Testing a local energy with a kink for a linear-plus-quadratic potential on the line

A particle on the line has H = −d²/dx² + V with V = 9x² − |x| (ħ²/2m = 1). E₀ is its lowest energy. It is claimed that ξ = exp(|x|/4 − 3x²/2) has Hξ/ξ ≥ C = 47/16 for x ≠ 0, and hence that E₀ ≥ C. Check the argument and its conclusion.

Bounds are rounded outwards (lower ones down, upper ones up). Gaps and percentages come from the rounded numbers as printed.

The ground state has no node, so work among even states. By symmetry all formulas are written for x > 0.

With W = −ξ′/ξ = 3x − 1/4 and U = V + W′ − W²,
  W′ = 3 and W² = 9x² − 3x/2 + 1/16
  U = x/2 + 47/16
  U − 47/16 = x/2 ≥ 0
so the premise is right. But W jumps from 1/4 to −1/4 at the origin, which adds −(1/2)δ(x) to U. The argument proves only H + (1/2)δ(x) ≥ 47/16.

The state ψ = e^(−a²x²/2) has ⟨xⁿ⁺²⟩/⟨xⁿ⟩ = (n + 1)/(2a²) and ⟨x⟩ = 1/(√π·a), and kinetic energy a²/2. So ⟨H⟩ = a²/2 + 9/(2a²) − 1/(√π·a), which has a minimum near a = 1.68, and a = 5/3 gives E₀ ≤ 25/18 + 81/50 − 3/(5√π) < 2.6704. That is less than C, so the conclusion is false.

A valid lower bound. For real W(x), integrating ‖ψ′ + Wψ‖² by parts gives H = A†A + U, with A = d/dx + W and U = V + W′ − W² (W(0) = 0 leaves no boundary term). As A†A ≥ 0, E₀ ≥ inf U, and a number lies under U if the difference can be written with no negative term. With W = ax, U = (9 − a²)x² − x + a, and inf U is largest near a = 2.80. For W = 11x/4,
  W′ = 11/4 and W² = 121x²/16
  U = 23x²/16 − x + 11/4
  U − 237/92 = 23x²/16 − x + 4/23 = (23/16)(x − 8/23)² ≥ 0
so E₀ ≥ 237/92 > 2.5760.

So 2.5760 ≤ E₀ ≤ 2.6704, a gap of 3.5% of the zero-point energy (2.70). Numerically (uncertified) E₀ ≈ 2.66945. On the same scale the lower bound misses it by 3.5%, and the upper by 0.035%. C = 2.9375 lies above the numerical E₀ by 9.9% of that scale.